He₂³⁺ at a bond length of 2 in a spheroidal cavity: a moment bootstrap for the energy, and which identities to add

An electron moves around two fixed nuclei on the z axis: A, of charge 2, at z = −1, and B, of charge 2, at z = 1. Its distances are a from A and b from B. A hard wall confines it to a + b ≤ 8. E is the ground-state energy. In atomic units, without the constant Coulomb energy between A and B,
  H = −∇²/2 + V, with V = −2/a − 2/b.
A large variational calculation gives E ≈ −3.18422 (computed). The task is to prove a lower bound without a basis set.

Use the prolate spheroidal coordinates λ = (a + b)/2 and μ = (a − b)/2, and let p = λ² − μ², so that 1 ≤ λ ≤ 4, −1 ≤ μ ≤ 1 and V = −4λ/p. The lowest state is unique and has no nodes, so it is a function of λ and μ that is even in μ. With Δ = ∇²,
  |∇λ|² = (λ² − 1)/p, |∇μ|² = (1 − μ²)/p, ∇λ·∇μ = 0, Δλ = 2λ/p, Δμ = −2μ/p.

Let ψ be the lowest state, ⟨X⟩ the mean of X with weight |ψ|², and g = ∇ ln ψ. For any function f, ⟨f(H − E)⟩ = 0, which after integrating by parts reads
  ⟨f|g|²/2 + f(V − E) − Δf/4⟩ = 0.
For any vector field Y, integrating by parts gives
  ⟨Y·g + div Y/2⟩ = 0,
where div(h∇v) = ∇h·∇v + hΔv. Here Y and ∇f must stay bounded near the charges, have no jumps, and grow at most like a power, so that no boundary term is left. The bootstrap keeps a few of these identities, forgets that they come from a wave function, and allows any probability distribution of the configuration and of g that satisfies them. The bound is the lowest energy of any allowed distribution. An identity that this distribution already satisfies can't improve it alone. One that it violates may not either, if other distributions tie with it. To prove a bound, add the identities with multipliers, so that f and Y become sums. Completing the square in g gives
  ⟨f(V − E) − Δf/4 + div Y/2 − |Y|²/(2f)⟩ ≤ 0, provided that f ≥ 0.
So if the function in these brackets is nowhere negative with E₀ in place of E, then (E − E₀)⟨f⟩ ≥ 0, and E ≥ E₀. “Proved” means that this was verified rigorously for all configurations by Bernstein subdivision. Proved bounds are rounded down, and the gaps and their percentages come from the bounds and E as printed. Limits are for ε → 0⁺, and a vanishing probability can still add to a mean that is large there. The distributions are rounded, so they meet even the kept identities only to within about 3% of their terms.

Each round scans a list of 26 simple identities for single additions, taking each f with its matching Y. It also looks for groups, by adding all the identities up to some degree and, if they gain, dropping the least useful in turn. It sets aside additions that gain too little, are numerically doubtful, or would bring more than 6 new identities or 17 in all. Of the rest it keeps the one with the largest estimate of ln(old gap/new gap)/(n + 1), even if another has a better bound. Here n is the number of identities added, and the gap is to the computed E. Any other additions shown are picked afterwards, and only if their bounds are worse and don't nearly tie. The tests on the distributions also come afterwards, and play no part in the choice.

Start with (1) and (2):
  (1) f = 1: ⟨|g|²⟩/2 − 4⟨λ/p⟩ − E = 0.
  (2) Y = ∇λ: ⟨∇λ·g⟩ + ⟨λ/p⟩ = 0.
With f = 1 and Y = 4∇λ, E ≥ −8 is proved, which leaves a gap of 4.8 to the computed E.
The allowed distribution with the lowest energy is about this one (computed), which no wave function has:
  probability 1 at λ = 4, μ = 1 (at the wall, on the axis, 3.0 from B), with g = −4∇λ
  probability 7.5ε at λ = 1 + ε, μ = 1 (at B), with g = −4∇λ

Round 1. Some of the candidate identities, tested on this distribution with E = −8:
  (3) Y = μ∇μ: ⟨μ∇μ·g⟩ + ⟨1/p⟩/2 − 3⟨μ²/p⟩/2 = 0.
    Here the left side is 0 + 1.91 − 5.73 ≈ −3.82.
  (4) f = λ: ⟨λ|g|²⟩/2 − ⟨λ/p⟩/2 − 4⟨λ²/p⟩ − E⟨λ⟩ = 0.
    Here the left side is 32.0 − 2.0 − 19.3 + 32.0 ≈ 42.7.
  (5) Y = λ∇λ: ⟨λ∇λ·g⟩ + 3⟨λ²/p⟩/2 − ⟨1/p⟩/2 = 0.
    Here the left side is −16.0 + 7.2 − 1.9 ≈ −10.7.
Adding identities to those kept so far would give (computed):
  (3): E ≥ −3.4
  (4) and (5): no gain (meaning under about 1% of what is left to gain)
Keep (3). With f = 1 and Y = 2.35∇λ − 2μ∇μ, E ≥ −3.43 is proved, which leaves a gap of 0.25.
The allowed distribution with the lowest energy is about this one (computed), which no wave function has:
  probability 1 at λ = 1.235, μ = 0.8 (0.44 from B), with g = −2.35∇λ + 1.6∇μ

Round 2. Some of the candidate identities, tested on this distribution with E = −3.43:
  (6) Y = μ³∇μ: ⟨μ³∇μ·g⟩ + 3⟨μ²/p⟩/2 − 5⟨μ⁴/p⟩/2 = 0.
    Here the left side is 0.33 + 1.08 − 1.16 ≈ 0.25.
  (7) Y = λμ∇μ: ⟨λμ∇μ·g⟩ + ⟨λ/p⟩/2 − 3⟨λμ²/p⟩/2 = 0.
    Here the left side is 0.64 + 0.70 − 1.34 ≈ 0.00.
  (8) f = λ²: ⟨λ²|g|²⟩/2 + ⟨1/p⟩/2 − 3⟨λ²/p⟩/2 − 4⟨λ³/p⟩ − E⟨λ²⟩ = 0.
    Here the left side is 3.29 + 0.56 − 2.58 − 8.51 + 5.23 ≈ −2.01.
  (9) Y = λ²∇λ: ⟨λ²∇λ·g⟩ + 2⟨λ³/p⟩ − ⟨λ/p⟩ = 0.
    Here the left side is −2.13 + 4.26 − 1.40 ≈ 0.73.
Adding identities to those kept so far would give (computed):
  (6): E ≥ −3.270
  (7): no gain
  (8) and (9): E ≥ −3.413
Keep (6). With f = 1 and Y = 2.26∇λ + (0.7μ³ − 2.472μ)∇μ, E ≥ −3.273 is proved, which leaves a gap of 0.089.
The allowed distribution with the lowest energy is about this one (computed), which no wave function has:
  probability 0.83 at λ = 1.243, μ = 0.64 (0.60 from B), with g = −2.26∇λ + 1.4∇μ
  probability 0.17 at λ = 1.25, μ = 1 (on the axis, 0.25 from B), with g = −2.26∇λ + 1.77∇μ

Round 3. Some of the candidate identities, tested on this distribution with E = −3.273:
  (10) Y = μ⁵∇μ: ⟨μ⁵∇μ·g⟩ + 5⟨μ⁴/p⟩/2 − 7⟨μ⁶/p⟩/2 = 0.
    Here the left side is 0.06 + 1.06 − 1.23 ≈ −0.11.
  (11) f = μ²: ⟨μ²|g|²⟩/2 − ⟨1/p⟩/2 + 3⟨μ²/p⟩/2 − 4⟨λμ²/p⟩ − E⟨μ²⟩ = 0.
    Here the left side is 1.02 − 0.52 + 0.90 − 3.00 + 1.67 ≈ 0.07.
  (12) Y = μ²∇λ: ⟨μ²∇λ·g⟩ + ⟨λμ²/p⟩ = 0.
    Here the left side is −0.753 + 0.750 ≈ −0.003.
  (9) as above.
    Here the left side is −1.99 + 3.99 − 1.29 ≈ 0.71.
Adding identities to those kept so far would give (computed):
  (10): E ≥ −3.230
  (11) and (12): E ≥ −3.253
  (9): E ≥ −3.261
Keep (10). With f = 1 and Y = 2.25∇λ + (−2.737μ + 1.42μ³ − 0.5μ⁵)∇μ, E ≥ −3.231 is proved, which leaves a gap of 0.047.
The allowed distribution with the lowest energy is about this one (computed), which no wave function has:
  probability 0.59 at λ = 1.247, μ = 0.48 (0.77 from B), with g = −2.25∇λ + 1.17∇μ
  probability 0.41 at λ = 1.247, μ = 0.91 (0.34 from B), with g = −2.25∇λ + 1.73∇μ

Round 4. Some of the candidate identities, tested on this distribution with E = −3.231:
  (7) as above.
    Here the left side is 0.43 + 0.63 − 1.07 ≈ −0.01.
  (5) as above.
    Here the left side is −1.57 + 2.35 − 0.50 ≈ 0.28.
  (12) as above.
    Here the left side is −0.711 + 0.710 ≈ −0.001.
Adding identities to those kept so far would give (computed):
  (7): no gain
  (5): E ≥ −3.213
  (12): no gain
Keep (5). With f = 1 and Y = (2.174 + 0.063λ)∇λ + (−2.717μ + 1.4μ³ − 0.5μ⁵)∇μ, E ≥ −3.214 is proved, which leaves a gap of 0.030.
The allowed distribution with the lowest energy is about this one (computed), which no wave function has:
  probability 0.574 at λ = 1.225, μ = 0.48 (0.75 from B), with g = −2.25∇λ + 1.16∇μ
  probability 0.38 at λ = 1.225, μ = 0.91 (0.32 from B), with g = −2.25∇λ + 1.73∇μ
  probability 0.046 at λ = 4, μ = 0.9 (at the wall, 3.1 from B), with g = −2.43∇λ + 1.72∇μ

Round 5. Some of the candidate identities, tested on this distribution with E = −3.214:
  (9) as above.
    Here the left side is −3.49 + 4.13 − 1.26 ≈ −0.62.
  (13) Y = λμ²∇λ: ⟨λμ²∇λ·g⟩ + 3⟨λ²μ²/p⟩/2 − ⟨μ²/p⟩/2 = 0.
    Here the left side is −1.15 + 1.35 − 0.29 ≈ −0.09.
  (4) as above.
    Here the left side is 2.58 − 0.63 − 6.30 + 4.35 ≈ 0.00.
Adding identities to those kept so far would give (computed):
  (9): E ≥ −3.1959
  (13): no gain
  (4): no gain
Keep (9). With f = 1 and Y = (2.0216 + 0.25λ − 0.05λ²)∇λ + (−2.712μ + 1.41μ³ − 0.5μ⁵)∇μ, E ≥ −3.1963 is proved, which leaves a gap of 0.012.
The allowed distribution with the lowest energy is about this one (computed), which no wave function has:
  probability 0.389 at λ = 1.141, μ = 0.48 (0.66 from B), with g = −2.24∇λ + 1.16∇μ
  probability 0.28 at λ = 1.808, μ = 0.48 (1.3 from B), with g = −2.31∇λ + 1.16∇μ
  probability 0.26 at λ = 1.143, μ = 0.91 (0.23 from B), with g = −2.24∇λ + 1.72∇μ
  probability 0.071 at λ = 1.8, μ = 0.91 (0.89 from B), with g = −2.31∇λ + 1.72∇μ

Round 6. Some of the candidate identities, tested on this distribution with E = −3.1963:
  (7) as above.
    Here the left side is 0.43 + 0.63 − 1.04 ≈ 0.02.
  (14) f = μ⁴: ⟨μ⁴|g|²⟩/2 − 3⟨μ²/p⟩ + 5⟨μ⁴/p⟩ − 4⟨λμ⁴/p⟩ − E⟨μ⁴⟩ = 0.
    Here the left side is 0.56 − 1.74 + 2.09 − 1.97 + 0.84 ≈ −0.22.
  (15) Y = μ⁴∇λ: ⟨μ⁴∇λ·g⟩ + ⟨λμ⁴/p⟩ = 0.
    Here the left side is −0.399 + 0.493 ≈ 0.094.
  (16) f = μ⁶: ⟨μ⁶|g|²⟩/2 − 15⟨μ⁴/p⟩/2 + 21⟨μ⁶/p⟩/2 − 4⟨λμ⁶/p⟩ − E⟨μ⁶⟩ = 0.
    Here the left side is 0.43 − 3.13 + 3.47 − 1.56 + 0.63 ≈ −0.16.
  (17) Y = μ⁶∇λ: ⟨μ⁶∇λ·g⟩ + ⟨λμ⁶/p⟩ = 0.
    Here the left side is −0.307 + 0.390 ≈ 0.083.
  (4) as above.
    Here the left side is 2.59 − 0.63 − 6.32 + 4.40 ≈ 0.04.
  (12) as above.
    Here the left side is −0.603 + 0.692 ≈ 0.089.
  (18) Y = λ³∇λ: ⟨λ³∇λ·g⟩ + 5⟨λ⁴/p⟩/2 − 3⟨λ²/p⟩/2 = 0.
    Here the left side is −4.66 + 7.09 − 2.37 ≈ 0.06.
Adding identities to those kept so far would give (computed):
  (7): no gain
  (14), (15), (16) and (17): E ≥ −3.1868
  (4): no gain
  (12): no gain
  (18): E ≥ −3.1953
Keep (14), (15), (16) and (17). Leaving one of them out would give, for example (computed):
  (14), (15) and (16) alone: E ≥ −3.1954
  (14), (15) and (17) alone: E ≥ −3.1958
With f = 1 − 0.219μ⁴ + 0.219μ⁶ and Y = (2.02135 + 0.247λ − 0.05λ² − 0.5μ⁴ + 0.5μ⁶)∇λ + (−2.7895μ + 1.404μ³ − 0.18μ⁵)∇μ, E ≥ −3.187 is proved, which leaves a gap of 0.0028.
The allowed distribution with the lowest energy is left out, because once rounded it would make an addition that gains look useless.

Round 7. Adding identities to those kept so far would give (computed):
  (18): E ≥ −3.18630
  (8): no gain
  (4): E ≥ −3.18681
  (12): no gain
Keep (18). With f = 1 − 0.22μ⁴ + 0.22μ⁶ and Y = (1.99298 + 0.309λ − 0.095λ² + 0.011λ³ − 0.5μ⁴ + 0.5μ⁶)∇λ + (−2.7896μ + 1.405μ³ − 0.18μ⁵)∇μ, E ≥ −3.1864 is proved, which leaves a gap of 0.0022.
The allowed distribution with the lowest energy is about this one (computed), which no wave function has:
  probability 0.463 at λ = 1.242, μ = 0.37 (0.87 from B), with g = −2.25∇λ + 0.966∇μ
  probability 0.26 at λ = 1.821, μ = 0.82 (1.0 from B), with g = −2.31∇λ + 1.63∇μ
  probability 0.19 at λ = 1.057, μ = 0.83 (0.23 from B), with g = −2.22∇λ + 1.64∇μ
  probability 0.087 at λ = 1.255, μ = 1 (on the axis, 0.26 from B), with g = −2.25∇λ + 1.56∇μ

Round 8. Some of the candidate identities, tested on this distribution with E = −3.1864:
  (8) as above.
    Here the left side is 3.76 + 0.51 − 2.35 − 8.19 + 6.14 ≈ −0.13.
  (12) as above.
    Here the left side is −0.684 + 0.689 ≈ 0.005.
  (11) as above.
    Here the left side is 0.95 − 0.51 + 0.85 − 2.76 + 1.45 ≈ −0.02.
  (4) as above.
    Here the left side is 2.52 − 0.62 − 6.27 + 4.33 ≈ −0.04.
Adding identities to those kept so far would give (computed):
  (8): no gain
  (11) and (12): E ≥ −3.18578
  (4): E ≥ −3.18624
Keep (11) and (12). Leaving one of them out would give, for example (computed):
  (12) alone: no gain
  (11) alone: E ≥ −3.18628
With f = 1 + 0.13μ² − 0.2732μ⁴ + 0.1606μ⁶ and Y = (1.98146 + 0.3214λ − 0.099λ² + 0.3μ² + 0.0114λ³ − 0.63μ⁴ + 0.37μ⁶)∇λ + (−2.66372μ + 0.9638μ³ − 0.05μ⁵)∇μ, E ≥ −3.18582 is proved, which leaves a gap of 0.0016.

With 14 identities, the gap is 0.033% of the first one.